Six quantum particles joined as a wheel with five spokes: bounds from springs

Six distinguishable particles of mass 1, except that number 6 has mass 2, move in the two-dimensional continuum at zero total momentum. They are bonded along 12, 13, 14, 15, 16, 23, 26, 34, 45, 56, and H = Σpᵢ²/2mᵢ + Σ_bonds v(r), with ħ = 1. Bound the ground-state energy E for v = −1/r and v = r³.

Bounds are rounded outwards (lower ones down, upper ones up), and the constants in their formulas in the safe direction. Percentages come from the printed numbers.

If the kinetic energy is at least Σap², with each p conjugate to its bond, then E is at least the sum of the lowest levels e(a) of ap² + v. The naive split divides each particle's 1/2m equally among its bonds. Any springs kr²/2 on the bonds give a split that wastes nothing: if their ground state has ⟨r²⟩ = D on a bond, then a = kD²/2 and p = Σₗ⟨rₗ·r⟩pₗ/⟨r²⟩ (optimized Hall–Post). In the tables D, a and e are rounded down in turn, and sums count each bond of a row. For k = 1 the normal modes' z = ω² solve (z² − 7z + 11)(2z³ − 23z² + 79z − 77) = 0, and are 1.66, 2.38, 3.89, 4.62, 5.95, so Σω = ΣD ≈ 9.39.
bonds | naive a | D | a
12, 15 | 1/10 + 1/6 = 4/15 | 0.935174 | 0.437275
13, 14 | 1/10 + 1/6 = 4/15 | 0.933632 | 0.435834
16 | 1/10 + 1/12 = 11/60 | 0.788928 | 0.311203
23, 45 | 1/6 + 1/6 = 1/3 | 1.029559 | 0.529995
26, 56 | 1/6 + 1/12 = 1/4 | 0.887941 | 0.394219
34 | 1/6 + 1/6 = 1/3 | 1.031618 | 0.532117

For v = −1/r, scaling gives e(a) = −1/a. The best springs obey k ∝ 1/D^(3/2), solved by iteration (0.06 s) and rounded.
bond | naive e | e at k = 1 | tuned k | D | a | e
12 (×2) | −3.750 | −2.287 | 0.67 | 1.1384 | 0.4341 | −2.304
13 (×2) | −3.750 | −2.295 | 0.6 | 1.2218 | 0.4478 | −2.234
16 | −5.455 | −3.214 | 1 | 0.8690 | 0.3775 | −2.650
23 (×2) | −3.000 | −1.887 | 0.5 | 1.3766 | 0.4737 | −2.112
26 (×2) | −4.000 | −2.537 | 0.77 | 1.0347 | 0.4121 | −2.427
34 | −3.000 | −1.880 | 0.47 | 1.4347 | 0.4837 | −2.068
Summing over bonds gives E ≥ −37.455 (naive), −23.106 (k = 1) and −22.872 (tuned k). Parabolas α + 2.32 kr²/2 that touch v lie above it, so envelope theory gives Σα + Σω ≤ −17.146 + 7.506 × √2.32, and E ≤ −5.713. A Gaussian with variances sD has ⟨H⟩ ≤ 1.8763/s − 11.608/√s, so E ≤ −17.953 at s = 0.105. Write it as exp(−ρ²/4s). Any function of this hyperradius ρ sees at most −0.75052∇² − 33.871/ρ in 10 dimensions, the operator that reproduces those terms, so E ≤ −18.871. A sum of 50 Gaussians reaches −20.378 (11 s).
Thus −22.872 ≤ E ≤ −20.378. Relative to the best upper bound, the three splits fall short by 84%, 13% and 12%, and the envelope misses by 72%. Tuning the springs closes 9% of the gap left at k = 1.

For v = r³, scaling gives e(a) ≥ 2.18746 a^(3/5). The best springs obey k ∝ √D, solved by iteration (0.05 s) and rounded.
bond | naive e | e at k = 1 | tuned k | D | a | e
12 (×2) | 0.989 | 1.33165 | 0.96 | 0.955710 | 0.438423 | 1.33375
13 (×2) | 0.989 | 1.32902 | 0.96 | 0.948564 | 0.431891 | 1.32179
16 | 0.790 | 1.08584 | 0.89 | 0.820216 | 0.299375 | 1.06088
23 (×2) | 1.131 | 1.49452 | 1 | 1.038680 | 0.539428 | 1.51042
26 (×2) | 0.952 | 1.25136 | 0.94 | 0.913664 | 0.392347 | 1.24779
34 | 1.131 | 1.49811 | 1 | 1.038189 | 0.538918 | 1.50957
Summing over bonds gives E ≥ 10.043 (naive), 13.39705 (k = 1) and 13.39795 (tuned k). Parabolas α + 2.44 kr²/2 that touch v lie below it, so envelope theory gives Σα + Σω ≥ −2.396 + 9.219 × √2.44, and E ≥ 12.004. A Gaussian with variances sD has ⟨H⟩ ≤ 2.3049/s + 35.272 s^(3/2), so E ≤ 13.454 at s = 0.286. Functions of its hyperradius see at most −0.92196∇² + 1.0397 ρ³ in 10 dimensions, so E ≤ 13.436. A sum of 50 Gaussians reaches 13.420 (8.2 s).
Thus 13.39795 ≤ E ≤ 13.420. Relative to the best upper bound, the three splits fall short by 25%, 0.17% and 0.16%, and the envelope misses by 11%. Tuning the springs closes 4% of the gap left at k = 1.